SU(2) electrons at fillings 1/2, 2/3 and 11/10 of graphene's N = 1 Landau level, above a metal gate

Electrons with two degenerate flavours on the infinite plane are confined to graphene's N = 1 Landau level, with ν particles per flux quantum. Lengths are in magnetic lengths ℓ, and energies in e²/ℓ. A metal plane at distance 2 gives each charge an opposite image. The pair potential is v(r) = 1/r − 1/√(r² + 16), with transform v̂(k) = 2π(1 − exp(−4k))/k. The level's form factor is F = 1 − (1/4)x, with x = k². We bound ε, the least interaction energy per particle less the uniform mean field, over all flavour states, in this projected model.

Bounds are rounded outwards: lower ones down, and upper ones (the trial states' energies) up. Gaps and percentages come from the printed numbers.

The guiding centres Rⱼ have a structure factor s = ⟨|Σⱼ exp(ik·Rⱼ)|²⟩/N ≥ 0, averaged over angles and without the mean density's peak. Write x = k² and [f] = ∫s f exp(−x/2) dx. A particle has on average aₘ = 2ν − 2(−1)ᵐ + [Lₘ] ≥ 0 partners of relative angular momentum m, with Laguerre's Lₘ(x). Swapping a pair's flavours gives −(−1)ᵐ, so the SU(2) generators' structure factor, also nonnegative, has moments [Lₘ]′ = 3 − (3/2)aₘ for even m and −3 + (1/2)aₘ for odd m. Pairs of holes can't be negative in number either, so aₘ ≥ 12 − 12/ν for odd m and 4 − 4/ν for even m. With U = (1 − (1/4)x)² v̂/(4π), ε = ε₀ + [U]/2, where ε₀ = −½∫U exp(−x/2) dx = −0.3179108, rounded down. Since s ≥ 0, any W ≤ U has [W] ≤ [U], and any Y ≥ 0 has [Y] ≥ 0. A certificate is a W whose moment the constraints bound from below. Interval arithmetic proves each inequality for all x > 0.

ν = 1/2. No short certificate was found that gains much.

ν = 2/3. No short certificate was found that gains much.

ν = 11/10. No short certificate was found that gains much.

Upper bounds come from Hartree–Fock states with full flavours and one partly filled. Uniform occupation f of a flavour gives its particles fε₀. Each crystal starts as named and is iterated towards self-consistency, which changes its pattern where marked. One crystal that converged poorly is left out.

State | ν = 1/2 | ν = 2/3 | ν = 11/10
uniform occupation | −0.158 | −0.211 | −0.2918
stripes | −0.244 (period 4) | −0.264 (period 4.2) | −0.2987 (period 6.1)
triangular Wigner crystal | −0.252 | −0.277 (of holes) | −0.3006
triangular crystal of 2-particle bubbles | −0.243 | −0.255 (of holes) | −0.3000 (relaxed to a honeycomb)
triangular crystal of 3-particle bubbles | −0.225 | – | –

Optimized lower bounds follow, first from the pair constraints up to a given m, and last with one group of them left out.

Constraints | ν = 1/2 | ν = 2/3 | ν = 11/10 | Time
s ≥ 0 alone | −0.318 | −0.318 | −0.3180 | –
m ≤ 1 | −0.318 | −0.318 | −0.3180 | 0.04 s
m ≤ 3 | −0.318 | −0.318 | −0.3180 | 0.05 s
m ≤ 5 | −0.318 | −0.318 | −0.3180 | 0.07 s
m ≤ 7 | −0.318 | −0.318 | −0.3180 | 0.09 s
m ≤ 11 | −0.317 | −0.318 | −0.3180 | 0.1 s
m ≤ 15 | −0.317 | −0.318 | −0.3180 | 0.2 s
m ≤ 19 | −0.317 | −0.318 | −0.3180 | 0.3 s
m ≤ 19 without aₘ ≥ 0 | −0.318 | −0.318 | −0.3180 | –
m ≤ 19 without the flavour channel | −0.317 | −0.318 | −0.3180 | –
m ≤ 19 without hole pairs | – | – | −0.3180 | –

With gaps relative to the best trial energy:
At ν = 1/2, −0.317 ≤ ε ≤ −0.252 (26%); at maximal polarization, the pair constraints of the one partly filled flavour give ε ≥ −0.314.
At ν = 2/3, −0.318 ≤ ε ≤ −0.277 (15%); at maximal polarization, the pair constraints of the one partly filled flavour give ε ≥ −0.298.
At ν = 11/10, −0.3180 ≤ ε ≤ −0.3006 (5.8%); at maximal polarization, the pair constraints of the one partly filled flavour give ε ≥ −0.3010.

The first amplitudes at the relaxations' optima are uncertified, and 0 means under 0.0005. They're left out for ν = 2/3 and ν = 11/10.

m | 0 | 1 | 2 | 3 | 4 | 5 | 6 | 7
pseudopotential Vₘ | 0.489 | 0.289 | 0.186 | 0.115 | 0.0831 | 0.0640 | 0.0513 | 0.0424
ν = 1/2: aₘ with pair constraints | 0 | 0.09 | 0 | 4.60 | 1.37 | 0 | 0 | 0
in the best trial state | 0 | 1.17 | 0 | 2.58 | 0 | 1.99 | 0 | 1.50